Is the CCSD density matrix that of any state? H₃GeSeH with Ge–Se at 4 Å, (8e, 8o)

The model geometry is Cs, with these bond lengths in Å: Ge–Se 2.36; Ge–H1, Ge–H2 1.54; Ge–H3 1.53; Se–H4 1.47. Angles: H3–Ge–Se 105°, H1–Ge–Se 111°, H4–Se–Ge 93°. Dihedrals: H1–Ge–Se–H4 61°, H3–Ge–Se–H4 180°. From there Ge–Se is set to 4 Å, the pieces moving rigidly. H is the Coulomb Hamiltonian of 8 electrons in the 8 natural orbitals of a ¹A′ CASSCF/def2-SVP solution, with 31 inner orbitals (22 a′, 9 a″) kept full. This finite model is defined by its integrals in double precision, and its lower bounds say nothing about the continuum.

Orbitals (Cs labels; main atomic weights):
1 (a′): σ(Ge–H1, Ge–H2); H1/H2 1s 48%, Ge 4s 27%
2 (a″): σ(Ge–H1, Ge–H2); H1/H2 1s 57%, Ge 4p 41%
3 (a′): σ(Se–H4); Se 4p 55%, H4 1s 43%
4 (a′): σ(Ge–Se); Se 4p 56%, Ge 4p 36%
5 (a′): σ*(Ge–Se); Se 4p 44%, Ge 4p 43%
6 (a′): σ*(Se–H4); H4 1s 49%, Se 4p 41%
7 (a′): σ*(Ge–H1, Ge–H2); H1/H2 1s 46%, Ge 4p 26%
8 (a″): σ*(Ge–H1, Ge–H2); Ge 4p 54%, H1/H2 1s 41%

The determinant Φ with occupations |22220000⟩ lies at −4476.8481 hartree. E is H's lowest singlet eigenvalue, in millihartree (mEh) from there, and −E will be called the correlation energy. Which positivity conditions do the CCSD moments break, and does that take the CCSD energy below E?

Energy bounds are rounded outwards (lower ones down, upper ones up), and the Hartree–Fock, MP2, CCSD and CCSD(T) energies towards E. The bounds' gaps, and the percentages that follow, come from the printed numbers.

⟨H⟩ is linear in the one- and two-electron density matrices (the moments), so its minimum under conditions that every state obeys is a lower bound, here certified in interval arithmetic. The minimizing moments are called the optimum. With annihilators a, occupations n = a†a and their total N, ⟨B†B⟩ ≥ 0 for any linear combination B of monomials aa (D), a†a† (Q) or a†a (G). For aaa (T1) or a†aa (T2), the three-electron terms cancel in ⟨B†B + BB†⟩ ≥ 0. The moments are spin-invariant, and obey the sum rules ⟨X(N − 8)⟩ = ⟨XS_z⟩ = 0 for X = 1 or a†a.

Full CI (924 ¹A′ functions) gives a state Ψ with the leading weights |22220000⟩ 0.726, |22202000⟩ 0.236, |22020200⟩ 0.010, |11220011⟩ 0.0060, |22002200⟩ 0.0034, |20220020⟩ 0.0031. Ψ proves E ≤ −118.253 and is numerically exact, so a lower bound's gap to that is its own slack. MP2, CCSD (iterated from the CISD amplitudes) and CCSD(T) are floating-point values for the same H, on the restricted Hartree–Fock solution that Φ relaxes to. Its HOMO–LUMO gap is 0.23 hartree. In mEh from Φ, it lies at −3.251, MP2 at −65.802, CCSD at −117.146 and CCSD(T) at −118.148.

The CCSD moments are symmetrized matrix elements between its left (Λ) and right states. They obey the sum rules and give its energy, but since the two states differ, squares need not be positive. Like the optima, they are uncertified. In this selection, n with no arrow counts both spins, and S is an orbital's spin.
rounded mean of | Ψ | CCSD | DQG+T1+T2 | DQG
n₁ | 1.982 | 1.982 | 1.982 | 1.978
n₂ | 1.972 | 1.974 | 1.972 | 1.970
n₃ | 1.970 | 1.970 | 1.970 | 1.968
n₄ | 1.509 | 1.518 | 1.509 | 1.523
n₅ | 0.493 | 0.483 | 0.493 | 0.480
n₆ | 0.030 | 0.030 | 0.030 | 0.032
n₇ | 0.025 | 0.024 | 0.025 | 0.027
n₈ | 0.019 | 0.018 | 0.019 | 0.022
a†₅↑a†₅↓a₄↓a₄↑ | −0.428 | −0.425 | −0.428 | −0.423
a†₆↑a†₆↓a₃↓a₃↑ | −0.118 | −0.118 | −0.118 | −0.121
a†₇↑a†₇↓a₂↓a₂↑ | −0.064 | −0.064 | −0.064 | −0.069
S₁·S₂ | −0.007 | −0.007 | −0.007 | −0.005
S₇·S₈ | −0.007 | −0.006 | −0.007 | −0.003

An eigenvalue is the least value of a condition's mean square over B with coefficients of norm 1. For the CCSD moments:
condition | eigenvalue | its operator B
D | −0.00048 | 0.54 a₇↓a₅↑ − 0.54 a₇↑a₅↓ + 0.36 a₇↓a₇↑ + 0.34 a₅↓a₅↑ + 0.29 a₈↓a₈↑ + …
Q | −0.00029 | 0.53 a†₁↑a†₄↓ − 0.53 a†₁↓a†₄↑ − 0.41 a†₄↑a†₄↓ − 0.30 a†₂↑a†₂↓ − 0.26 a†₁↑a†₁↓ + …
G | −0.00063 | 0.43 a†₃↑a₆↑ − 0.43 a†₃↓a₆↓ − 0.33 a†₄↑a₅↑ + 0.33 a†₄↓a₅↓ − 0.27 a†₄↑a₇↑ + …
T1 | −0.00011 | 0.57 a₅↑a₄↓a₄↑ + 0.42 a₈↑a₄↓a₂↑ + 0.36 a₇↑a₄↓a₄↑ − 0.34 a₈↑a₄↑a₂↓ + 0.31 a₇↑a₄↓a₁↑ + …
T2 | −0.0034 | 0.54 a†₄↓a₅↓a₅↑ − 0.46 n₅↑a₄↑ − 0.45 n₅↓a₄↑ + 0.35 n₄↓a₄↑ − 0.17 n₇↓a₄↑ + …

CCSD violates D, for example on orbitals 3 [σ(Se–H4)], 4 [σ(Ge–Se)], 5 [σ*(Ge–Se)] and 6 [σ*(Se–H4)]. Take B₁ = a₄↓a₃↑, B₂ = a₄↑a₃↓ and B₃ = a₆↓a₅↑.
rounded mean of | Ψ | CCSD
B₁†B₁ = n₃↑n₄↓ | 0.74365 | 0.74497
B₂†B₂ = n₃↓n₄↑ | 0.74365 | 0.74497
B₃†B₃ = n₅↑n₆↓ | 0.00417 | 0.00066
B₁†B₂ = a†₃↑a†₄↓a₄↑a₃↓ | −0.00062 | −0.00068
B₁†B₃ = a†₃↑a†₄↓a₆↓a₅↑ | −0.01774 | −0.01875
B₂†B₃ = a†₃↓a†₄↑a₆↓a₅↑ | 0.01473 | 0.01450
For B = B₁ − B₂ + 39B₃, the last column gives ⟨B†B⟩ = 0.74497 + 0.74497 + 1521×0.00066 + 2×0.00068 − 78×0.01875 − 78×0.01450 = −0.09834, against 5.29845 in Ψ.

CCSD violates Q, for example on orbitals 3 [σ(Se–H4)], 4 [σ(Ge–Se)], 5 [σ*(Ge–Se)] and 6 [σ*(Se–H4)]. Take B₁ = a†₅↑a†₆↓, B₂ = a†₅↓a†₆↑ and B₃ = a†₃↑a†₄↓.
rounded mean of | Ψ | CCSD
B₁†B₁ = (1−n₅↑)(1−n₆↓) = 1 − n₅↑ − n₆↓ + n₅↑n₆↓ | 0.74281 | 0.74419
B₂†B₂ = (1−n₅↓)(1−n₆↑) = 1 − n₅↓ − n₆↑ + n₅↓n₆↑ | 0.74281 | 0.74419
B₃†B₃ = (1−n₃↑)(1−n₄↓) = 1 − n₃↑ − n₄↓ + n₃↑n₄↓ | 0.00416 | 0.00066
B₁†B₂ = a₆↓a₅↑a†₅↓a†₆↑ = a†₅↓a†₆↑a₆↓a₅↑ | −0.00062 | −0.00068
B₁†B₃ = a₆↓a₅↑a†₃↑a†₄↓ = a†₃↑a†₄↓a₆↓a₅↑ | −0.01774 | −0.01875
B₂†B₃ = a₆↑a₅↓a†₃↑a†₄↓ = a†₃↑a†₄↓a₆↑a₅↓ | 0.01473 | 0.01450
For B = B₁ − B₂ + 38B₃, the last column gives ⟨B†B⟩ = 0.74419 + 0.74419 + 1444×0.00066 + 2×0.00068 − 76×0.01875 − 76×0.01450 = −0.08422, against 5.02618 in Ψ.

CCSD violates G, for example on orbitals 3 [σ(Se–H4)], 4 [σ(Ge–Se)], 5 [σ*(Ge–Se)] and 6 [σ*(Se–H4)]. Take B₁ = a†₅↑a₃↓ and B₂ = a†₄↑a₆↓.
rounded mean of | Ψ | CCSD
B₁†B₁ = n₃↓(1−n₅↑) = n₃↓ − n₃↓n₅↑ | 0.74245 | 0.74376
B₂†B₂ = (1−n₄↑)n₆↓ = n₆↓ − n₄↑n₆↓ | 0.00380 | 0.00023
B₁†B₂ = a†₃↓a₅↑a†₄↑a₆↓ = a†₃↓a†₄↑a₆↓a₅↑ | 0.01473 | 0.01450
In the last column the cross term's size exceeds the Cauchy–Schwarz limit √(0.74376×0.00023) = 0.01308. For B = B₁ − 41B₂, ⟨B†B⟩ = 0.74376 + 1681×0.00023 − 82×0.01450 = −0.05861, against 5.92239 in Ψ.

The lower bounds L are:
conditions | L | gap over −E | seconds
DQ | −630.958 | 434% | 0.2
DQG | −123.018 | 4.0% | 0.2
DQG+T1 | −118.946 | 0.59% | 0.6
DQG+T1+T2 | −118.303 | 0.042% | 4.8
Each comes with an identity ⟨H⟩ − L = a sum of squares, which holds for any moments that obey the sum rules. Split by condition, the certificates found give, in mEh:
certificate | moments | D | Q | G | T1 | T2 | rounding | ⟨H⟩ − L
DQ | Ψ | 310.661 | 202.043 | – | – | – | 0.001 | 512.705
DQ | CCSD | 310.882 | 202.930 | – | – | – | 0.000 | 513.812
DQG | Ψ | 0.671 | 0.710 | 3.383 | – | – | 0.001 | 4.765
DQG | CCSD | 0.643 | 0.815 | 4.415 | – | – | −0.001 | 5.872
DQG+T1 | Ψ | 0.075 | 0.047 | 0.159 | 0.411 | – | 0.001 | 0.693
DQG+T1 | CCSD | 0.136 | 0.104 | 0.856 | 0.703 | – | 0.001 | 1.800
DQG+T1+T2 | Ψ | 0.001 | 0.005 | 0.008 | 0.006 | 0.028 | 0.002 | 0.050
DQG+T1+T2 | CCSD | 0.048 | 0.092 | 0.131 | 0.043 | 0.843 | 0.000 | 1.157

CCSD is at least 1.107 mEh above E (about 0.94% of −E), although no state has its moments. CCSD(T) is at least 0.105 mEh above E (about 0.089% of −E). MP2 is at least 52.451 mEh above E (about 44% of −E).